Temple and Schur bounds for Fe₄ as a sulfide-bridged cubane

Site 1 is Fe²⁺ (s = 2); sites 2, 3, 4 are Fe³⁺ (s = 5/2). H = Σ J Sᵢ·Sⱼ over 6 bonds (model values, cm⁻¹):
J = 250 on 2–3, 3–4
J = 230 on 1–2
J = 220 on 2–4
J = 200 on 1–3, 1–4
Bound E(S), the lowest energy of total spin S, and find the ground state's spin.

Bounds are rounded outwards (lower ones down, upper ones up), and the squared elements w and the terms of Schur's sum are rounded up. Errors and differences come from the printed numbers.

With S(…) summing spins, H is H₀ = 220 S₂·S₄ + 250 S(2,4)·S₃ + 200 S₁·S(2,3,4) plus V = 30 S₁·S₂. If S(2,4) and S(2,3,4) have spins a and b, H₀ has Kambe's levels ε = −15 a(a+1) + 25 b(b+1) + 100 S(S+1) − 3618.75. Also 30 S₁·S₂ ≥ −30×2×(5/2 + 1) = −210.

By Weyl, a sector's nth level is at least its nth ε − 210; ρ is this bound for n = 2. Its first Kambe state has ⟨H⟩ = η ≥ E, where each bond of V adds J × projection factors × the dot product of the groups it joins. V's squared elements w to other states follow from 6j symbols, and only nonzero ones are listed. Temple gives E ≥ η − Σw/(ρ − η) if η < ρ. The Schur complement gives E ≥ L if L < ρ and Σ w/(ε − 210 − L) ≤ η − L.

S = 1/2, 10 multiplets: (a, b) = (5, 5/2) at ε = −3775, (4, 3/2) at −3750, (3, 3/2) at −3630, (4, 5/2) at −3625, …
  η = −3775 + 30×(6/7)×(−7) = −3955, and ρ = −3960.
  To (4, 3/2) at −3750: w = 30²×11/18 = 550
  To (4, 5/2) at −3625: w = 30²×11/9 = 1100
  Temple fails, as η ≥ ρ.
  Schur: L = −3984.7 works, as 550/24.7 + 1100/149.7 ≤ 22.27 + 7.35 = 29.62 ≤ 29.7.

S = 3/2, 17 multiplets: (a, b) = (5, 5/2) at ε = −3475, (4, 3/2) at −3450, (3, 1/2) at −3405, (3, 3/2) at −3330, …
  η = −3475 + 30×(6/7)×(−11/2) = −25315/7, between −3616.43 and −3616.42, and ρ = −3660.
  To (4, 3/2) at −3450: w = 30²×77/36 = 1925
  To (4, 5/2) at −3325: w = 30²×1331/1764 < 679.1
  To (5, 7/2) at −3300: w = 30²×45/49 < 826.6
  To (4, 7/2) at −3150: w = 30²×5/441 < 10.21
  Temple fails, as η ≥ ρ.
  Schur: L = −3689.9 works, as 1925/29.9 + 679.1/154.9 + 826.6/179.9 + 10.21/329.9 ≤ 64.39 + 4.39 + 4.6 + 0.04 = 73.42 ≤ 73.47. Weyl's −3685 is better.

Diagonalization certifies −3966.7970 ≤ E(1/2) ≤ −3966.7969. Errors from that upper end, relative to η − E ≈ −3955 + 3966.7969 = 11.7969, with Schur and Ritz keeping the lowest Kambe states exactly:
  Weyl: ≥ −3985 (154%)
  1 state: ≥ −3984.7 (152%), ≤ −3955 (100%)
  2 states: ≥ −3969.4 (22%), ≤ −3962.1 (40%)
  3 states: ≥ −3969.3 (21%), ≤ −3963.3 (30%)
  5 states: ≥ −3966.843 (0.39%), ≤ −3966.734 (0.53%)
  9 states: ≥ −3966.7971 (<0.01%), ≤ −3966.7968 (<0.01%)
Second-order perturbation theory, −3955 − 550/25 − 1100/150 ≈ −3984.3, is too low by 148% of η − E.

For other spins Weyl gives E(5/2) ≥ −3185 from (5, 5/2), E(7/2) ≥ −2485 from (5, 5/2), E(9/2) ≥ −1585 from (5, 5/2), and no less for the rest. So S = 1/2 is lowest, by between −3685 + 3966.7969 = 281.7969 and −3616.42 + 3966.797 = 350.377 cm⁻¹.